A one-dimensional cluster ABCD with contact forces

The real line holds one particle A of mass 1, one particle B of mass 1, one particle C of mass 4 and a fixed centre D. H = Σpᵢ²/2mᵢ + Σgᵢⱼδ(xᵢ − xⱼ) over six pairs (ħ = 1), where g(AB) = −2, g(AC) = 1, g(AD) = −1, g(BC) = −4, g(BD) = −1 and g(CD) = −2. Is ABCD stable, and where is the bottom E of its spectrum?

Decimal bounds, including those on the margin of stability, are rounded outwards (lower ones down, upper ones up). Percentages come from the printed bounds.

A pair of reduced mass μ has the cusp exp(−κ|x|), with κ = −μg: κ(AB) = 2 × 1/2 = 1, κ(AC) = −1 × 4/5 = −4/5, κ(AD) = 1 × 1 = 1, κ(BC) = 4 × 4/5 = 16/5, κ(BD) = 1 × 1 = 1 and κ(CD) = 2 × 4 = 8. So AB is bound at −½ × 1 × 2 = −1, AD is bound at −½ × 1 × 1 = −1/2, BC is bound at −½ × 16/5 × 4 = −32/5, BD is bound at −½ × 1 × 1 = −1/2 and CD is bound at −½ × 8 × 2 = −8.

Share each particle's kinetic energy equally among its attractive pairs (two for A, three for B, two for C), which then have reduced masses μ(AB) = 6/5, μ(AD) = 2, μ(BC) = 24/11, μ(BD) = 3 and μ(CD) = 8. Dropping the AC repulsion leaves E ≥ −Σμg²/2 = −4219/110 ≥ −38.3546.

Barta: E is at least the least Hψ/ψ of any positive ψ. The product ψ of the six cusps cancels every δ, and decays in each gap at the rate a = Σκ of the pairs spanning it. With vᵢ = −∂ᵢ ln ψ/mᵢ, the twelve orderings up to reflection have
ordering | a | v | Hψ/ψ = −Σ½mv² | probability
ABCD | 6/5, 22/5, 10 | −6/5, −16/5, −7/5, 0 | −244/25 | 0.1982
ABDC | 6/5, 22/5, 52/5 | −6/5, −16/5, 0, 13/5 | −484/25 | 0.1905
ACBD | 6/5, 66/5, 10 | −6/5, −3, 16/5, 0 | −596/25 | 0.0661
ACDB | 6/5, 66/5, 26/5 | −6/5, −3, 0, 26/5 | −806/25 | 0.1270
ADBC | 6/5, 46/5, 52/5 | −6/5, 0, −6/5, 13/5 | −374/25 | 0.0911
ADCB | 6/5, 46/5, 26/5 | −6/5, 0, 1, 26/5 | −406/25 | 0.1823
BACD | 26/5, 22/5, 10 | −26/5, 4/5, −7/5, 0 | −444/25 | 0.0457
BADC | 26/5, 22/5, 52/5 | −26/5, 4/5, 0, 13/5 | −684/25 | 0.0440
BCAD | 26/5, 46/5, 10 | −26/5, −1, −4/5, 0 | −396/25 | 0.0219
BDAC | 26/5, 66/5, 52/5 | −26/5, 0, 14/5, 13/5 | −774/25 | 0.0147
CABD | 52/5, 66/5, 10 | −13/5, −14/5, 16/5, 0 | −564/25 | 0.0076
CBAD | 52/5, 46/5, 10 | −13/5, 6/5, −4/5, 0 | −364/25 | 0.0109
The least value, in ACDB, proves E ≥ −806/25 = −32.2400. The probabilities go as 1/Πa, and averaging with their unrounded values gives E ≤ −290554/15485 ≤ −18.7635.

The v need not be a gradient. Squaring ∂ᵢ + mᵢvᵢ proves E ≥ −max Σ½mv² whenever the separation speeds of two neighbours, before and after their exchange, add up to at least −2g: 4 for AB, −2 for AC, 2 for AD, 8 for BC, 2 for BD and 4 for CD. The centre D keeps v = 0. The optimum rounds to this, with v reversed and negated in mirror images.
ordering | v | Σ½mv²
ABCD | −2.7, −4.79, −1.54, 0 | 19.86025
ABDC | −2.15, −3.29, 0, 2.46 | 19.8265
ACBD | −1.43, −2.93, 1.82, 0 | 19.84845
ACDB | −1.11, −2.44, 0, 3.82 | 19.81945
ADBC | −1.55, 0, −1.29, 2.98 | 19.7941
ADCB | −1.43, 0, 1.56, 5.29 | 19.8817
BACD | −5.1, 0.99, −1.79, 0 | 19.90325
BADC | −4.43, 0.71, 0, 2.21 | 19.8327
BCAD | −5.65, −1.35, −0.57, 0 | 19.7687
BDAC | −3.95, 0, 2.71, 2.04 | 19.7965
CABD | −2.57, −3.07, 1.95, 0 | 19.8235
CBAD | −3.13, 0.57, −0.45, 0 | 19.8575
In ACDB, for instance, AC has −1.33 − 0.67 = −2 with CADB, CD has 2.44 + 1.56 = 4 with ADCB and DB has 3.82 − 1.82 = 2 with ACBD. Hence E ≥ −19.90325.

For an upper bound, let the rate in a gap depend freely on the two groups that it separates: a = 1.6 for A–BCD, 4.9 for B–ACD, 10.6 for C–ABD, 11.1 for D–ABC, 5.2 for AB–CD, 12.7 for AC–BD and 10 for AD–BC.
ordering | probability | v | Σ½mv² | contacts Σga
ABCD | 0.1606 | −1.6, −3.6, −1.475, 0 | 12.11 | −3.2 − 20.8 − 22.2 = −46.2
ABDC | 0.1682 | −1.6, −3.6, 0, 2.65 | 21.81 | −3.2 − 5.2 − 21.2 = −29.6
ACBD | 0.0658 | −1.6, −2.775, 1.6, 0 | 17.96 | 1.6 − 50.8 − 11.1 = −60.3
ACDB | 0.1490 | −1.6, −2.775, 0, 4.9 | 28.69 | 1.6 − 25.4 − 4.9 = −28.7
ADBC | 0.0875 | −1.6, 0, −0.6, 2.65 | 15.51 | −1.6 − 10 − 42.4 = −54
ADCB | 0.1892 | −1.6, 0, 1.275, 4.9 | 16.54 | −1.6 − 20 − 19.6 = −41.2
BACD | 0.0525 | −4.9, −0.3, −1.475, 0 | 16.40 | −9.8 + 5.2 − 22.2 = −26.8
BADC | 0.0549 | −4.9, −0.3, 0, 2.65 | 26.10 | −9.8 − 5.2 − 21.2 = −36.2
BCAD | 0.0273 | −4.9, −1.275, −1.1, 0 | 15.86 | −19.6 + 10 − 11.1 = −20.7
BDAC | 0.0225 | −4.9, 0, 2.1, 2.65 | 28.26 | −4.9 − 12.7 + 10.6 = −7
CABD | 0.0099 | −2.65, −2.1, 1.6, 0 | 17.53 | 10.6 − 25.4 − 11.1 = −25.9
CBAD | 0.0126 | −2.65, 0.6, −1.1, 0 | 14.83 | −42.4 − 20 − 11.1 = −73.5
The unrounded entries give E ≤ −19.1854, and sums of 3, 8 and 24 such functions give −19.2432, −19.3836 and −19.4540 (1.3 s).

Against E ≤ −19.4540, relative gaps are 97% for shared kinetic energy, 66% for Barta and 2.0% for the unrounded v, whose bound is −19.8412 (30 ms). Dropping the AC repulsion lowers that to −21.245. Uncertified, the optimum's multipliers (and the trial state) give probability 0.183 (0.188) to ADCB, 0.193 (0.168) to ACDB and 0.158 (0.166) to ABDC, the trial state's three likeliest orderings, while ⟨δ⟩ is 1.54 (1.39) for AB, 1.11 (1.21) for AC, 1.34 (1.44) for AD, 3.90 (3.83) for BC, 3.40 (3.40) for BD and 8.69 (8.61) for CD.

The same bound on the fragments gives thresholds of at least −18.0635 for A + BCD, −9 for AB + CD, at least −8.0068 for B + ACD, at least −7.2027 for D + ABC, −69/10 for AD + BC, at least −2.7778 for C + ABD and −1/2 for AC + BD. So ABCD is stable, by at least 1.3905, or about 7.1% of |E|.